# Second-order perturbation theory made rigorous with dressed annihilators: two N–H σ bonds and two lone pairs of nitrosamine with its N1–N2 bond stretched to 2.50 Å

Nitrosamine (H₂N₂O, SMILES NN=O, with its heavy atoms numbered from the left), with its N1–N2 bond stretched from 1.31 to 2.50 Å. It lies in the xy plane. Bond lengths in Å: N1–H4 1.02; N1–H5 1.01. We keep 8 electrons in 6 delocalized RHF/6-31G* orbitals, named by their main parts, and freeze the other 16. Filled in the mean field: 1 = σ(N1–H5) + σ(N1–H4), 2 = p(O), 3 = σ(N1–H5) − σ(N1–H4), 4 = pz(N1). Empty: 5 = σ*(N1–H4) + σ*(N1–H5), 6 = σ*(N1–H4) − σ*(N1–H5). Only the repulsion integrals that round to at least 10 millihartree in size are kept, and the mean field of the others is included in h.

H = Σ h_pq E_pq + ½ Σ (pq|rs) (E_pq E_rs − δ_qr E_ps), where E_pq = a†_p↑ a_q↑ + a†_p↓ a_q↓. It is defined by these rounded integrals, in units of 5 millihartree, with h_pq = h_qp and (pq|rs) = (qp|rs) = (rs|pq). Any others are zero.
h11 = −830, h22 = −489, h33 = −719, h44 = −694, h55 = −531, h66 = −551, h12 = 13, h15 = −100, h23 = 20, h25 = −5, h26 = −9, h36 = 113
(11|11) = 127, (11|22) = 37, (11|33) = 117, (11|44) = 119, (11|55) = 108, (11|66) = 116, (22|22) = 135, (22|33) = 36, (22|44) = 38, (22|55) = 33, (22|66) = 35, (33|33) = 117, (33|44) = 105, (33|55) = 104, (33|66) = 114, (44|44) = 127, (44|55) = 96, (44|66) = 106, (55|55) = 105, (55|66) = 104, (66|66) = 119
(13|13) = 30, (14|14) = 21, (15|15) = 18, (16|16) = 11, (23|23) = 2, (34|34) = 5, (35|35) = 15, (36|36) = 27, (45|45) = 7, (46|46) = 3, (56|56) = 24
(11|12) = −3, (11|15) = 23, (11|23) = −7, (11|26) = 2, (11|36) = −22, (22|12) = 2, (22|15) = 2, (22|23) = 9, (22|25) = 5, (22|36) = −5, (33|12) = −2, (33|15) = 12, (33|23) = −7, (33|36) = −15, (44|12) = −5, (44|15) = 25, (44|23) = −5, (44|26) = 2, (44|36) = −26, (55|13) = −2, (55|15) = 12, (55|23) = −6, (55|36) = −5, (55|56) = 2, (66|12) = −3, (66|13) = 2, (66|15) = 13, (66|23) = −6, (66|26) = 2, (66|35) = −2, (66|36) = −17, (66|56) = −2
(12|13) = −2, (12|36) = 3, (12|56) = 2, (13|16) = −5, (13|26) = 3, (13|35) = −10, (13|56) = −23, (14|24) = −2, (14|45) = 10, (15|36) = −17, (16|35) = −8, (16|56) = −3, (26|36) = −2, (26|56) = −2, (34|46) = −3, (35|56) = 14, (36|56) = −2

Proved bounds are rounded outwards, and the gaps between them come from the printed numbers. Means, estimates and other approximate numbers below are rounded one at a time, so a list of them can miss its exact total in the last digit, and one that shows as zero may just be small.

The aim is to bound the lowest energy E of 8 electrons from below. The plan, which follows Hastings, is to square operators that annihilate the ground state to first order in the repulsion. Write E12 for E_pq with p = 1 and q = 2, n1 = E11, T12 = E12 + E21, a1 = a_1↑ and |A|² = A†A.

## Normal order about the mean field

The mean-field determinant Φ = |222200⟩ has the energy −3266, which is worked out below. Let i and j run over its filled orbitals and a and b over its empty ones, and count holes and excited electrons by x1 = 2 − n1, x2 = 2 − n2, x3 = 2 − n3, x4 = 2 − n4, x5 = n5 and x6 = n6. Then
H = −3266 + F + V + V† + W,
where V = ½ Σ (ia|jb) E_ai E_bj excites two electrons:
V = 9 E51² − 17 E51E63 + 5.5 E61² − 8 E61E53 − 2 E62E63 + 7.5 E53² + 13.5 E63² + 3.5 E54² + 1.5 E64²
W is the rest of the repulsion, written with operators X_pq (p ≤ q) that give zero on Φ: the de-excitations E_ia, the T_ij and T_ab, and δn_p, which is n_p less its value in Φ. It is Σ (pq|rs) X_pq† X_rs, with a factor ½ on each term in which neither X is a de-excitation. That leaves a one-electron operator F. It is the Fock operator, measured from Φ,
208 x1 + 134 x2 + 123 x3 + 69 x4 + 111 x5 + 150 x6 + T15 − T26
less the self-repulsion that W gives to a single hole or excited electron, which is ½ Σ_k (ik|kj) or ½ Σ_c (ac|cb), summed over the orbitals on its own side:
F = 119 x1 + 65.5 x2 + 46 x3 − 7.5 x4 + 46.5 x5 + 78.5 x6 − 1.5 T12 + T15 − T26

## A trial state

H is small enough to diagonalize numerically, so we use the ground state and its energy to choose a short trial state, allowing up to seven configurations and 26 determinants in all. For an upper bound, mix these configurations, where |↑2↓2↑↓⟩ means a†_1↑ a†_2↑ a†_2↓ a†_3↓ a†_4↑ a†_4↓ a†_5↑ a†_6↓ acting on the vacuum, and so on:
φ1 = |222200⟩
φ2 = |220202⟩
φ3 = |↑2↑2↓↓⟩ + |↑2↓2↑↓⟩ − 2|↑2↓2↓↑⟩ − 2|↓2↑2↑↓⟩ + |↓2↑2↓↑⟩ + |↓2↓2↑↑⟩
φ4 = |220220⟩
φ5 = |022220⟩
φ6 = |022202⟩
φ7 = |222020⟩
The determinant |222200⟩ has the energy −2·830 − 2·489 − 2·719 − 2·694 + 127 + 135 + 117 + 127 + 4·37 + 4·117 + 4·119 + 4·36 + 4·38 + 4·105 − 2·30 − 2·21 − 2·2 − 2·5 = −3266. By the Slater–Condon rules, the lower triangle of ⟨φi|H + 3266|φj⟩ is
φ1: 0
φ2: 27, 380
φ3: 102, −36, 5586
φ4: 15, 24, −138, 304
φ5: 18, 0, −36, 30, 474
φ6: 11, 30, −138, 0, 24, 520
φ7: 7, 0, 0, 5, 21, 0, 222
Take ψ = 100 φ1 − 7 φ2 − 2 φ3 − 5 φ4 − 3 φ5 − 2 φ6 − 3 φ7. Then ⟨ψ|H + 3266|ψ⟩ = −57160 and ⟨ψ|ψ⟩ = 10144, so E ≤ −3266 − 57160/10144 ≤ −3271.63.

For comparison, second-order perturbation theory lowers the energy by Σ (ia|jb)(2 (ia|jb) − (ib|ja))/(ε_a + ε_b − ε_i − ε_j). With the diagonal of the Fock matrix as ε, and one term for each set of orbitals, that is 324/638 + 868/592 + 121/716 + 8/557 + 225/468 + 729/546 + 49/360 + 9/438 ≈ 4.13. It is an estimate, and not a bound in either direction.

## Dropping the rest of the repulsion

W gives zero on Φ, so dropping it costs nothing at first order. But it has to be nonnegative, and the factor ½, or the rounding of the integrals, can spoil that. Here T14² has the coefficient 10.5, |E45|² has 7 and each of their cross terms 10, whose square is more than the product. Add a little of some |X|², and pay for that out of F, using |E_ia|² ≤ x_i + x_a, δn_p² ≤ 2 x_p, and T_pq² ≤ 2 x_p + 2 x_q for two filled or two empty orbitals. Where W has some to spare, it can give to F instead, because an integer q has q² ≥ ±q. We tune these amounts numerically for the best bound, together with the weights of the squares in the next section.

Since the δn add up to zero, δn6 can be eliminated, and an exact Cholesky factorization of the coefficients then shows that
W + 5.5 δn1² + 23 δn2² + 0.9 δn3² + 1.3 δn5² + 6 T12² + 0.4 T14² + 2.6|E15|² + 4|E16|² + 0.4 T23² + 1.1 T24² + 1.3|E25|² + 9.5|E26|² + 4|E35|² + 7.7|E36|² + 3.1|E45|² + 0.7|E46|² + 1.8 T56² − 3.5 δn4² − 0.7 δn6² ≥ 0.
The terms after W are at most 30.4 x1 + 71.8 x2 + 14.3 x3 + 3.3 x4 + 17.2 x5 + 24.8 x6, which comes out of F.

## Dressing the annihilators

To first order the ground state is (1 − ½ Σ t_iajb E_ai E_bj) Φ, for some amplitudes t. To that order it is annihilated by a_a + θ_a and by a_i† + θ_i, where
θ_a = Σ t_iajb a_i E_bj (summed over i, j, b) and θ_i = −Σ t_iajb a_a† E_bj (summed over a, j, b).
Square each of these with a weight w_p, and add its partner w_p |θ_p†|², and the same for spin down. The squares contain w_p x_p, which comes out of F. Their cross terms add up to exactly V + V† if
t_iajb = (ia|jb)/(w_i + w_a + w_j + w_b).
What remains is the anticommutator w_p (θ†θ + θθ†), in which the partner has cancelled the terms with six fermion operators. To bound it, expand θ = Σ c_m m, where each m is a different product of three operators that create holes or excited electrons. Each m†m + mm† is at most 1. If m and m′ have no factor in common, m† anticommutes with m′. If they share one or two factors, their cross terms are at most ½ |c c′| or |c c′| times the number of holes and excited electrons in the spin orbitals that they don't share.

The constants add up to the second-order formula with w_a in place of ε_a and −w_i in place of ε_i, so the weights should be as large as F allows. Its coefficients of x, after paying for W, are (88.6, −6.3, 31.7, −10.8, 29.3, 53.7). There are as many holes as excited electrons, so a chemical potential can move any amount from one side to the other. Only the sums w_i + w_a matter, and the tightest limit is about w4 + w5 ≤ 18.5. It can be worth exceeding a limit, but then the leftover one-electron operator goes negative, and that is paid for below. To avoid that, some must also be kept back for the cross terms, and a term b T_pq between two filled or two empty orbitals needs the amounts kept back from them to have a product of about b² or more. We alternate between tuning and adjusting what is kept back for the cross terms, and stop after three adjustments. Tuning the weights numerically, together with the changes to W, gives
w1 = 100, w2 = 0.1, w3 = 48, w4 = 11, w5 = 0.1, w6 = 24
The second-order formula then gives 324/200.2 + 868/172.1 + 121/248 + 8/96.1 + 225/96.2 + 729/144 + 49/22.2 + 9/70 ≈ 16.97.
With Σ for the sum over the two spins, and rounding up,
θ1 = −(18/200.2) a5†E51 + (17/172.1) a5†E63 − (11/248) a6†E61 + (8/172.1) a6†E53
100 Σ (θ1†θ1 + θ1θ1†) ≤ 4.95 + 1.33 x1 + 2.09 x3 + 2.43 x5 + 2.71 x6
θ2 = (2/96.1) a6†E63
0.1 Σ (θ2†θ2 + θ2θ2†) ≤ 0.01
θ3 = (8/172.1) a5†E61 − (15/96.2) a5†E53 + (17/172.1) a6†E51 + (2/96.1) a6†E62 − (27/144) a6†E63
48 Σ (θ3†θ3 + θ3θ3†) ≤ 7.16 + 2.1 x1 + 0.29 x2 + 1.82 x3 + 3.6 x5 + 3.47 x6
θ4 = −(7/22.2) a5†E54 − (3/70) a6†E64
11 Σ (θ4†θ4 + θ4θ4†) ≤ 2.23 + 0.15 x5 + 0.15 x6
θ5 = (18/200.2) a1E51 − (17/172.1) a1E63 − (8/172.1) a3E61 + (15/96.2) a3E53 + (7/22.2) a4E54
0.1 Σ (θ5†θ5 + θ5θ5†) ≤ 0.03 + 0.01 x1 + 0.01 x3 + 0.01 x4 + 0.01 x5 + 0.01 x6
θ6 = (11/248) a1E61 − (8/172.1) a1E53 − (2/96.1) a2E63 − (17/172.1) a3E51 − (2/96.1) a3E62 + (27/144) a3E63 + (3/70) a4E64
24 Σ (θ6†θ6 + θ6θ6†) ≤ 2.62 + 1.13 x1 + 0.3 x2 + 1.36 x3 + 0.29 x4 + 0.79 x5 + 0.6 x6

Subtracting all this leaves the one-electron operator
−15.97 x1 − 6.99 x2 − 21.58 x3 − 22.1 x4 + 22.22 x5 + 22.76 x6 − 1.5 T12 + T15 − T26
It is zero in Φ. Filling the lowest eigenvectors of its matrix, with their eigenvalues bounded in exact arithmetic, shows that it is never below −0.45. Hence
E ≥ −3266 − 4.95 − 0.01 − 7.16 − 2.23 − 0.03 − 2.62 − 0.45 = −3283.45

The lower bound is at most 11.82 below the upper bound. Evaluating each nonnegative part in ψ shows where that slack lies.

| part | slack |
| --- | --- |
| the squares of the dressed operators | 7.72 |
| their partners | 0.11 |
| the bounds on the anticommutators | 0.41 |
| the dropped W, and the bounds on the terms added to it | 3.06 |
| the leftover one-electron operator | 0.52 |

We also tried keeping parts of |E15|², |E35|², |E36|² and |E45|² back from W and dressing them too, but tuning showed that little or nothing is worth keeping, so we stay with the simpler proof. For such a try we roughly estimate each de-excitation's gain, and take up to four, in the order of their orbitals, from those whose estimates are over 8% of the largest.

## Result

So −3283.45 ≤ E ≤ −3271.63 is proved for this Hamiltonian. The window is 11.82 wide (about 59 millihartree), against the 5.63 by which the upper bound lies below the mean-field determinant. Diagonalizing in floating point gives E ≈ −3271.80, which isn't part of the proof.

# The same method for one C=C bond and one lone pair of the molecule C=CSO with its H5–C1–C2–S dihedral at 0°

The molecule C₂H₄OS (SMILES C=CSO, with its heavy atoms numbered from the left), with its H5–C1–C2–S dihedral at 0°. Bond lengths in Å: C1–C2 1.32. We keep 6 electrons in 5 localized RHF/6-31G* orbitals, and freeze the other 34. Filled in the mean field: 1 = σ(C1–C2), 2 = π(C1–C2), 3 = p(S). Empty: 4 = π*(C1–C2), 5 = σ*(C1–C2).

H = Σ h_pq E_pq + ½ Σ (pq|rs) (E_pq E_rs − δ_qr E_ps), where E_pq = a†_p↑ a_q↑ + a†_p↓ a_q↓. It is defined by these rounded integrals, in millihartree, with h_pq = h_qp and (pq|rs) = (qp|rs) = (rs|pq). Any others are zero.
h11 = −3125, h22 = −2288, h33 = −1786, h44 = −2010, h55 = −1770, h13 = 1, h15 = 54, h23 = −74, h24 = 91, h34 = 101, h35 = 2
(11|11) = 770, (11|22) = 525, (11|33) = 236, (11|44) = 514, (11|55) = 686, (22|22) = 460, (22|33) = 228, (22|44) = 462, (22|55) = 504, (33|33) = 468, (33|44) = 243, (33|55) = 234, (44|44) = 490, (44|55) = 520, (55|55) = 669
(12|12) = 69, (13|13) = 1, (14|14) = 24, (15|15) = 142, (23|23) = 6, (24|24) = 134, (25|25) = 29, (34|34) = 17, (35|35) = 1, (45|45) = 41
(11|13) = −1, (11|15) = −6, (11|23) = −1, (11|24) = −7, (11|34) = −45, (11|35) = −1, (22|34) = −40, (22|35) = −1, (33|15) = −24, (33|23) = 9, (33|24) = −40, (33|34) = 43, (33|35) = 1, (44|15) = −7, (44|23) = 2, (44|24) = −9, (44|34) = −42, (44|35) = −1, (55|13) = −1, (55|23) = −1, (55|24) = −1, (55|34) = −46, (55|35) = −1
(12|13) = −2, (12|14) = −3, (12|35) = −6, (12|45) = 48, (13|14) = −3, (13|25) = −3, (13|45) = −2, (14|25) = 26, (14|35) = −1, (14|45) = −3, (15|23) = −17, (15|24) = 105, (15|34) = −4, (23|24) = −23, (24|34) = −5, (25|35) = −1, (35|45) = −5

The aim is to bound the lowest energy E of 6 electrons from below.

## Normal order about the mean field

The mean-field determinant Φ = |22200⟩ has the energy −8896, which is worked out below. Let i and j run over its filled orbitals and a and b over its empty ones, and count holes and excited electrons by x1 = 2 − n1, x2 = 2 − n2, x3 = 2 − n3, x4 = n4 and x5 = n5. Then
H = −8896 + F + V + V† + W,
where V = ½ Σ (ia|jb) E_ai E_bj excites two electrons:
V = 12 E41² + 26 E41E52 − E41E53 + 71 E51² + 105 E51E42 − 4 E51E43 + 67 E42² − 5 E42E43 + 14.5 E52² − E52E53 + 8.5 E43² + 0.5 E53²
W is the rest of the repulsion, written with operators X_pq (p ≤ q) that give zero on Φ: the de-excitations E_ia, the T_ij and T_ab, and δn_p, which is n_p less its value in Φ. That leaves a one-electron operator F. It is the Fock operator, measured from Φ,
903 x1 + 397 x2 + 397 x3 + 253 x4 + 906 x5 − 65 T23 − T35
less the self-repulsion that W gives to a single hole or excited electron, which is ½ Σ_k (ik|kj) or ½ Σ_c (ac|cb), summed over the orbitals on its own side:
F = 483 x1 + 129.5 x2 + 159.5 x3 − 12.5 x4 + 551 x5 − 0.5 T13 − 61.5 T23 − T35

## A trial state

H is small enough to diagonalize numerically, so we use the ground state and its energy to choose a short trial state, allowing up to seven configurations and 26 determinants in all. For an upper bound, mix these configurations, where |2↑↓20⟩ means a†_1↑ a†_1↓ a†_2↑ a†_3↓ a†_4↑ a†_4↓ acting on the vacuum, and so on:
φ1 = |22200⟩
φ2 = |20220⟩
φ3 = |↑↑2↓↓⟩ − 2|↑↓2↑↓⟩ + |↑↓2↓↑⟩ + |↓↑2↑↓⟩ − 2|↓↑2↓↑⟩ + |↓↓2↑↑⟩
φ4 = |02202⟩
φ5 = |00222⟩
φ6 = |2↑↓20⟩ − |2↓↑20⟩
φ7 = |20202⟩
The determinant |22200⟩ has the energy −2·3125 − 2·2288 − 2·1786 + 770 + 460 + 468 + 4·525 + 4·236 + 4·228 − 2·69 − 2·1 − 2·6 = −8896. By the Slater–Condon rules, the lower triangle of ⟨φi|H + 8896|φj⟩ is
φ1: 0
φ2: 134, 670
φ3: 630, 342, 21684
φ4: 142, 0, 342, 2597
φ5: 0, 142, 630, 134, 3261
φ6: 10, −112, 12, 0, 0, 1530
φ7: 29, 41, −288, 69, 24, 0, 1777
Take ψ = 200 φ1 − 36 φ2 − 5 φ3 − 10 φ4 + 3 φ5 − 4 φ6 − 3 φ7. Then ⟨ψ|H + 8896|ψ⟩ = −1996602 and ⟨ψ|ψ⟩ = 41746, so E ≤ −8896 − 1996602/41746 ≤ −8943.8.

For comparison, second-order perturbation theory lowers the energy by Σ (ia|jb)(2 (ia|jb) − (ib|ja))/(ε_a + ε_b − ε_i − ε_j). With the diagonal of the Fock matrix as ε, and one term for each set of orbitals, that is 576/2312 + 35884/2459 + 52/2459 + 20164/3618 + 17956/1300 + 50/1300 + 841/2606 + 2/2606 + 289/1300 + 1/2606 ≈ 34.8.

## Dropping the rest of the repulsion

W gives zero on Φ, so dropping it costs nothing at first order. But it has to be nonnegative, and the factor ½, or the rounding of the integrals, can spoil that. Here T23² has the coefficient 3, |E24|² has 134 and each of their cross terms −23, whose square is more than the product. Add a little of some |X|², and pay for that out of F, using |E_ia|² ≤ x_i + x_a, δn_p² ≤ 2 x_p, and T_pq² ≤ 2 x_p + 2 x_q for two filled or two empty orbitals. Where W has some to spare, it can give to F instead, because an integer q has q² ≥ ±q.

Since the δn add up to zero, δn5 can be eliminated, and an exact Cholesky factorization of the coefficients then shows that
W + 25 δn1² + 3 δn5² + T13² + |E14|² + 2 T23² + 17|E34|² + 5|E35|² − 5 δn2² − 11 δn3² − 2 δn4² ≥ 0.
The terms after W are at most 53 x1 − x2 + 17 x3 + 16 x4 + 11 x5, which comes out of F.

## Dressing the annihilators

The constants add up to the second-order formula with w_a in place of ε_a and −w_i in place of ε_i, so the weights should be as large as F allows. Its coefficients of x, after paying for W, are (430, 130.5, 142.5, −28.5, 540). Only the sums w_i + w_a matter, and the tightest limit is about w2 + w4 ≤ 102. It can be worth exceeding a limit, but then the leftover one-electron operator goes negative, and that is paid for below. Tuning the weights numerically, together with the changes to W, gives
w1 = 394, w2 = 65, w3 = 9, w4 = 9, w5 = 528
The second-order formula then gives 576/806 + 35884/996 + 52/940 + 20164/1844 + 17956/148 + 50/92 + 841/1186 + 2/1130 + 289/36 + 1/1074 ≈ 178.3.
With Σ for the sum over the two spins, and rounding up,
θ1 = −(24/806) a4†E41 − (26/996) a4†E52 + (1/940) a4†E53 − (142/1844) a5†E51 − (105/996) a5†E42 + (4/940) a5†E43
394 Σ (θ1†θ1 + θ1θ1†) ≤ 19.7 + 4.7 x1 + 9 x2 + 0.7 x3 + 10.2 x4 + 7.5 x5
θ2 = −(105/996) a4†E51 − (134/148) a4†E42 + (5/92) a4†E43 − (26/996) a5†E41 − (29/1186) a5†E52 + (1/1130) a5†E53
65 Σ (θ2†θ2 + θ2θ2†) ≤ 109.4 + 7.5 x1 + 9.6 x2 + 3.6 x3 + 8.6 x4 + 9 x5
θ3 = (4/940) a4†E51 + (5/92) a4†E42 − (17/36) a4†E43 + (1/940) a5†E41 + (1/1130) a5†E52 − (1/1074) a5†E53
9 Σ (θ3†θ3 + θ3θ3†) ≤ 4.1 + 0.1 x1 + 0.3 x2 + 0.3 x3 + 0.1 x4 + 0.1 x5
θ4 = (24/806) a1E41 + (26/996) a1E52 − (1/940) a1E53 + (105/996) a2E51 + (134/148) a2E42 − (5/92) a2E43 − (4/940) a3E51 − (5/92) a3E42 + (17/36) a3E43
9 Σ (θ4†θ4 + θ4θ4†) ≤ 19.3 + 1.5 x1 + 6.5 x2 + 5.5 x3 + x4 + 1.1 x5
θ5 = (142/1844) a1E51 + (105/996) a1E42 − (4/940) a1E43 + (26/996) a2E41 + (29/1186) a2E52 − (1/1130) a2E53 − (1/940) a3E41 − (1/1130) a3E52 + (1/1074) a3E53
528 Σ (θ5†θ5 + θ5θ5†) ≤ 26.1 + 9.7 x1 + 13.3 x2 + x3 + 11.8 x4 + 5.9 x5

Subtracting all this leaves the one-electron operator
12.5 x1 + 26.8 x2 + 122.4 x3 − 69.2 x4 − 11.6 x5 − 0.5 T13 − 61.5 T23 − T35
It is zero in Φ. Filling the lowest eigenvectors of its matrix, with their eigenvalues bounded in exact arithmetic, shows that it is never below −145.1. Hence
E ≥ −8896 − 19.7 − 109.4 − 4.1 − 19.3 − 26.1 − 145.1 = −9219.7

The lower bound is at most 275.9 below the upper bound.

| part | slack |
| --- | --- |
| the squares of the dressed operators | 96.5 |
| their partners | 4.6 |
| the bounds on the anticommutators | 7.5 |
| the dropped W, and the bounds on the terms added to it | 26.0 |
| the leftover one-electron operator | 141.3 |

## Dressing the de-excitations too

The squares would vanish on the ground state, to first order, if their amplitudes were right. But moving the pair from 2 to 4 has t ≈ 0.91, against 0.18 in ψ, because its denominator is too small. The dropped W contains (ia|ia) |E_ia|², which repels the state in which both electrons have moved from i to a. So keep a part k |E_ia|² back from W, and dress it as well. Between the occupations (2, 0) and (0, 2) of i and a, |E_ia|² + t (E_ai² + E_ia²) + 2t² is at least the square 2 (t, 1)ᵀ(t, 1), and elsewhere it is nonnegative. That adds 2k to the denominator D = 2 w_i + 2 w_a of this one amplitude. If all of K = (ia|ia) could be kept, the gain would be K²/D − K²/(D + 2K).

| i → a | K | D | estimated gain |
| --- | --- | --- | --- |
| 1 → 4 | 24 | 806 | 0.0 |
| 1 → 5 | 142 | 1844 | 1.5 |
| 2 → 4 | 134 | 148 | 78.2 |
| 2 → 5 | 29 | 1186 | 0.0 |
| 3 → 4 | 17 | 36 | 3.9 |
| 3 → 5 | 1 | 1074 | 0.0 |

But the more is kept, the more it costs to keep the rest of W nonnegative. In this step we consider only the de-excitations whose estimated gains are over 8% of the largest, and at most the first four of those. Try it for 2 → 4. Tuning everything again gives k = 41 for 2 → 4.

Since the δn add up to zero, δn5 can be eliminated, and an exact Cholesky factorization of the coefficients then shows that
W − 41|E24|² + 17 δn1² + 13 δn5² + T13² + |E14|² + 60|E15|² + 6 T23² + 19|E34|² + 5|E35|² − 12 δn3² − 6 δn4² ≥ 0.
Apart from those kept back, the terms after W are at most 97 x1 + 12 x2 + 26 x3 + 14 x4 + 91 x5, which comes out of F.

The weights from the same tuning are
w1 = 335, w2 = 30, w3 = 8, w4 = 8, w5 = 465
for which the second-order formula gives 576/686 + 35884/838 + 52/816 + 20164/1600 + 17956/158 + 50/54 + 841/990 + 2/968 + 289/32 + 1/946 ≈ 180.8.
With the new denominators in the θ,
335 Σ (θ1†θ1 + θ1θ1†) ≤ 23.3 + 5.4 x1 + 10.7 x2 + 0.8 x3 + 12.1 x4 + 8.8 x5
30 Σ (θ2†θ2 + θ2θ2†) ≤ 45.3 + 4.1 x1 + 5.7 x2 + 2.8 x3 + 4.7 x4 + 4.9 x5
8 Σ (θ3†θ3 + θ3θ3†) ≤ 4.7 + 0.1 x1 + 0.4 x2 + 0.5 x3 + 0.1 x4 + 0.1 x5
8 Σ (θ4†θ4 + θ4θ4†) ≤ 16.8 + 1.6 x1 + 7 x2 + 6.1 x3 + 1.1 x4 + 1.2 x5
465 Σ (θ5†θ5 + θ5θ5†) ≤ 32 + 11.8 x1 + 16.3 x2 + 1.2 x3 + 14.5 x4 + 7.2 x5
41 (|E24|² + (134/158)(E42² + E24²)) ≥ −59

Subtracting all this leaves the one-electron operator
28 x1 + 47.4 x2 + 114.1 x3 − 67 x4 − 27.2 x5 − 0.5 T13 − 61.5 T23 − T35
It is zero in Φ. Filling the lowest eigenvectors of its matrix, with their eigenvalues bounded in exact arithmetic, shows that it is never below −112.5. Hence
E ≥ −8896 − 23.3 − 45.3 − 4.7 − 16.8 − 32 − 59 − 112.5 = −9189.6

The lower bound is at most 245.8 below the upper bound.

| part | slack |
| --- | --- |
| the squares of the dressed operators | 62.3 |
| their partners | 2.3 |
| the bounds on the anticommutators | 7.5 |
| the dressed E24 | 37.9 |
| the dropped W, and the bounds on the terms added to it | 25.4 |
| the leftover one-electron operator | 110.3 |
| rounding of the total and of the rows above | 0.1 |

## Result

So −9189.6 ≤ E ≤ −8943.8 is proved for this Hamiltonian. The window is 245.8 millihartree wide, against the 47.8 by which the upper bound lies below the mean-field determinant. Diagonalizing in floating point gives E ≈ −8944.5, which isn't part of the proof.